Sturmian bounds for He₆H¹²⁺ as a piece of the simple cubic lattice

Nuclei 1–7, of charges 2, 2, 2, 2, 2, 1, 2, are fixed at (0,1,0), (0,1,2), (1,0,0), (1,0,2), (1,1,0), (1,1,1) and (1,1,2), in units of 0.8. An electron in ℝ³, at distances r₁, …, r₇ from them, has H = −½Δ − 2/r₁ − … − 2/r₅ − 1/r₆ − 2/r₇ in atomic units. We enclose its ground energy E.

Bounds are rounded outwards (lower ones down, upper ones up), and the ratios Mv/v up for E's lower bound and down for its upper one. Gaps and percentages of −E come from the printed bounds.

The point group C₂v makes the sites within {1–4} and {5,7} equivalent. The table gives the distances Rᵢⱼ, the potential of the other charges Zⱼ, and ⟨H⟩ (rounded up) in each nucleus's own 1s orbital. Distances, overlaps and matrices are shown rounded, but used unrounded.
site | to 1 | to 2 | to 3 | to 4 | to 5 | to 6 | to 7 | Σ Zⱼ/Rᵢⱼ | 1s energy
1 | 0 | 1.6 | 1.13 | 1.96 | 0.8 | 1.13 | 1.79 | 8.54 | −10.1
5 | 0.8 | 1.79 | 0.8 | 1.79 | 0 | 0.8 | 1.6 | 9.74 | −11.0
6 | 1.13 | 1.13 | 1.13 | 1.13 | 0.8 | 0 | 0.8 | 12.1 | −9.18
Site 5 gives E ≤ −11.0, and merging all 13 units of charge gives E ≥ −84.5.

In the inner product of −½Δ + k²/2, k/rᵢ = Σₙ Pᵢₙ/n, where Pᵢₙ projects on the n² Sturmians of shell n about site i (hydrogen orbitals, all with exponent k). So H ≥ −k²/2 exactly when K = Σ ZᵢPᵢₙ/n is at most k (Birman–Schwinger). Past shell N, replacing 1/n by 1/(N+1) raises K and gives a lower bound on E, while replacing it by 0 gives an upper bound. As Σₙ Pᵢₙ = 1, either leaves a finite matrix.

For N = 1, K ≤ 6.5 + ½Σ ZᵢPᵢ₁, and that sum's nonzero eigenvalues are those of Mᵢⱼ = S(Rᵢⱼ)Zⱼ, with the overlap S(R) = (1+kR)e^(−kR). For a positive v, the top one lies between the least and greatest (Mv)ᵢ/vᵢ (Collatz–Wielandt). At k = 7.6, S(0.8) = 0.016, S(1.13) = 0.0018 and the rest are under 0.0005. Here are M, with its columns summed over equivalent sites, and a v:
M | 1–4 | 5,7 | 6 | v | Mv/v
1 | 2.004 | 0.032 | 0.002 | 1 | 2.038
5 | 0.065 | 2.000 | 0.016 | 1 | 2.082
6 | 0.014 | 0.065 | 1 | 1 | 1.079
So K ≤ 6.5 + 2.082/2 ≤ 7.6, and E ≥ −28.88.
For the upper bound, K ≥ Σ ZᵢPᵢ₁. At k = 3.2, S(0.8) = 0.275, S(1.13) = 0.124, S(1.6) = 0.037, S(1.79) = 0.022 and S(1.96) = 0.014. Here are M, with its columns summed over equivalent sites, and a v:
M | 1–4 | 5,7 | 6 | v | Mv/v
1 | 2.348 | 0.594 | 0.124 | 4 | 3.214
5 | 1.189 | 2.073 | 0.275 | 5 | 3.244
6 | 0.990 | 1.101 | 1 | 4 | 3.365
So K reaches 3.214 ≥ 3.2, and E ≤ −5.12.

More shells, with k tuned, give these bounds in interval arithmetic. Only functions invariant under C₂v are needed, as the ground state is positive.
N | functions | tail 13/(N+1) | lower | upper | gap/(−E) | time
1 | 3 | 13/2 | −28.4 | −5.1 | 184% | 20 ms
2 | 12 | 13/3 | −17.1 | −7.8 | 73% | 20 ms
3 | 31 | 13/4 | −14.1 | −10.0 | 32% | 10 ms
4 | 63 | 13/5 | −13.1 | −11.5 | 13% | 20 ms
6 | 181 | 13/7 | −12.76 | −12.50 | 2.1% | 60 ms
8 | 394 | 13/9 | −12.712 | −12.628 | 0.66% | 0.2 s
12 | 1217 | 1 | −12.691 | −12.666 | 0.20% | 1.7 s
14 | 1883 | 13/15 | −12.688 | −12.671 | 0.13% | 3.4 s
From N = 8 to 14 the gap falls like N^−2.9. The upper bound passes site 5's −11.0 by N = 4. An uncertified Ritz calculation in 391 Gaussians gives −12.682.

A cut only misprices the weight beyond it. Here, uncertified, are the N = 14 trial state's weights ⟨Pᵢₙ⟩ in percent, the Gaussians' ⟨1/rᵢ⟩ = −∂E/∂Zᵢ, and the same derivative of the N = 2 lower bound.
site | n=1 | 2 | 3 | 4 | 5 | n>5 | ⟨1/rᵢ⟩ | at N=2
1 | 7.2 | 16.6 | 25.5 | 21.5 | 14.1 | 15.1 | 1.04 | 2.16
5 | 18.0 | 23.8 | 19.9 | 14.7 | 12.9 | 10.7 | 1.34 | 2.66
6 | 20.2 | 34.8 | 30.6 | 11.2 | 1.1 | 2.1 | 1.54 | 1.83
So ⟨−½Δ⟩ ≈ −12.68 + 8×1.04 + 4×1.34 + 1.54 ≈ 2.5. Cutting only some sites from 8 shells to 2 drops the lower bound from −12.72 to −15.01 for {1–4} (18% of −E), −13.44 for {5,7} (5.7%) and −12.77 for {6} (0.39%).

Taking one nucleus away, with the others fixed, releases its repulsion less the rise in E:
removed | N | new E | repulsion lost | net energy released
1 | 7 | [−11.15, −11.02] | [17.080, 17.081] | [15.41, 15.56]
5 | 9 | [−10.986, −10.927] | [19.472, 19.473] | [17.711, 17.788]
6 | 12 | [−11.290, −11.260] | [12.071, 12.072] | [10.643, 10.691]
Losing nucleus 5 provably releases most among these.